Density-matrix conditions for a seven-site cluster with 12 bonds in the Hubbard model

The seven sites have one orbital each, and the 12 bonds are 1–2–…–7, 1–3, 1–4, 2–4, 2–6, 3–6 and 4–7. The Hamiltonian is H = −t Σ hᵢⱼ + U Σ nᵢ↑nᵢ↓, where hᵢⱼ = Σσ (c†ᵢσ cⱼσ + h.c.) hops along a bond. Here t = 1 and U = 12, so energies are in units of t.

We bound E₀, the lowest energy of this finite lattice model with eight electrons and any spin, by minimizing ⟨H⟩ under conditions that every two-electron density matrix obeys. The dual solutions are verified in interval arithmetic.

Bounds are rounded outwards (lower ones down, upper ones up). Gaps, gains and their percentages come from the printed numbers.

The one-electron levels are −3.683, −1, −0.169, 0, 1, 1.224 and 2.628, so eight free electrons close a shell below a gap of 1.000. The best determinant found, with Sᶻ = 1, gives E₀ ≤ 8.064 and a Lanczos vector of spin 1 over 1225 determinants gives E₀ ≤ 7.766, a correlation energy of 0.298.

Averaged over spin rotations and the four permutations of the sites that preserve H, the one- and two-electron density matrices have 287 distinct entries, which fix ⟨H⟩ and are tied by ⟨Σnᵢ⟩ = 8 and ⟨c†c(Σnᵢ − 8)⟩ = 0. Condition D asks for ⟨A†A⟩ ≥ 0 for every combination A of products cc, which gives blocks of 28 singlet and 21 triplet pairs. Alone, it lets all 28 electron pairs take the ground state of two electrons with the one-body terms divided by 7. That energy is at least −0.8694 for a singlet and −0.6691 for a triplet, so E₀ ≥ 28×(−0.8694) = −24.3432. This puts 6.87 electrons in one orbital.

Q does the same for c†c†, and G for c†c less a constant, with 49 charge and 49 spin operators. T1 and T2 ask for ⟨A†A + AA†⟩ ≥ 0 with A made of ccc or of c†cc, in which three-electron terms cancel; T2 has 343 spin-½ and 147 spin-3/2 operators. Symmetry splits the blocks further.

conditions | largest block | seconds | E₀ ≥ | gap/correlation energy
DQ | 17 | 0.06 | 5.568 | 738%
DG | 27 | 0.1 | 4.237 | 1184%
DQG | 27 | 0.1 | 6.670 | 368%
DQG + T1 | 50 | 0.3 | 7.134 | 212%
DQG + T2 terms within a bond | 44 | 0.2 | 6.789 | 328%
DQG + T2 terms on any two sites | 71 | 0.3 | 6.979 | 264%
DQG + T1 + T2 | 155 | 1.7 | 7.350 | 140%

The optima found violate the missing conditions by these lowest eigenvalues, for A with a unit vector of coefficients over distinct products of spin orbitals.

optimum | Q (singlet, triplet) | G (charge, spin) | T1 (spin ½, 3/2) | T2 (spin ½, 3/2)
D | −2.6, −2.6 | −4.2, −21 | −2.8, −2.8 | −21, −21
DQ | imposed | −0.48, −0.51 | −0.21, −0.13 | −0.59, −0.58
DG | −0.21, −0.049 | imposed | −0.21, −0.042 | −0.30, −0.14
DQG | imposed | imposed | −0.081, −0.012 | −0.13, −0.084
DQG + T1 | imposed | imposed | imposed | −0.054, −0.060

A most violated T2 operator at the DQG optimum has 0.4%, 57.9% and 41.7% of its weight on one, two and three sites. Of the 0.680 that T1 and T2 gain together, T1 alone brings 68% and T2 within bonds 18%. Taking one block out of DQG lowers its unrounded bound by 2.392 for Q's singlets, 0.321 for G's spin block, 0.088 for D's singlets, 0.077 for G's charge block and 0.026 for Q's triplets, and by under 0.001 for D's triplets. Some of the uncertified optimal moments compare with the symmetry-averaged trial state's as follows.

moment | DQ | DQG | all five | trial state
⟨n₁⟩ | 1.121 | 1.149 | 1.160 | 1.200
⟨n₂⟩ | 1.131 | 1.141 | 1.165 | 1.228
⟨n₄⟩ | 1.165 | 1.174 | 1.170 | 1.173
⟨n₅⟩ | 1.136 | 1.108 | 1.091 | 1.043
⟨n₆⟩ | 1.180 | 1.180 | 1.158 | 1.085
⟨n₁↑n₁↓⟩ | 0.127 | 0.156 | 0.168 | 0.203
⟨n₂↑n₂↓⟩ | 0.135 | 0.146 | 0.172 | 0.233
⟨n₄↑n₄↓⟩ | 0.171 | 0.183 | 0.187 | 0.191
⟨n₅↑n₅↓⟩ | 0.139 | 0.113 | 0.100 | 0.054
⟨n₆↑n₆↓⟩ | 0.185 | 0.188 | 0.173 | 0.104
⟨h₁₂⟩ | 0.569 | 0.496 | 0.460 | 0.471
⟨h₁₄⟩ | 0.799 | 0.547 | 0.502 | 0.444
⟨h₂₃⟩ | 0.450 | 0.402 | 0.368 | 0.456
⟨h₂₄⟩ | 0.112 | 0.308 | 0.373 | 0.427
⟨h₂₆⟩ | 0.716 | 0.535 | 0.504 | 0.366
⟨S₁·S₂⟩ | −0.212 | −0.084 | −0.041 | 0.072
⟨S₁·S₄⟩ | −0.442 | −0.107 | −0.071 | 0.053
⟨S₂·S₃⟩ | −0.051 | 0.056 | 0.106 | 0.132
⟨S₂·S₄⟩ | −0.038 | −0.051 | −0.027 | 0.071
natural occupation 3 | 1.716 | 1.416 | 1.371 | 1.179
natural occupation 4 | 1.136 | 1.061 | 1.037 | 1.000
natural occupation 5 | 0.906 | 0.940 | 0.981 | 1.000
natural occupation 6 | 0.392 | 0.695 | 0.747 | 0.874

As U varies, the first three rungs give these lower bounds.

U | best determinant | trial spin | E₀ ≤ | DQ | DG | DQG | last gap/correlation energy
−4 | −20.589 | 0 | −21.323 | −65.465 | −21.630 | −21.504 | 25%
1 | −7.160 | 0 | −7.232 | −7.397 | −7.272 | −7.247 | 21%
2 | −4.674 | 0 | −4.976 | −5.599 | −5.371 | −5.162 | 62%
4 | −1.158 | 1 | −1.806 | −3.033 | −2.729 | −2.263 | 71%
8 | 3.771 | 1 | 3.310 | 1.389 | 1.124 | 2.414 | 194%
16 | 12.215 | 1 | 11.969 | 9.667 | 7.035 | 10.803 | 474%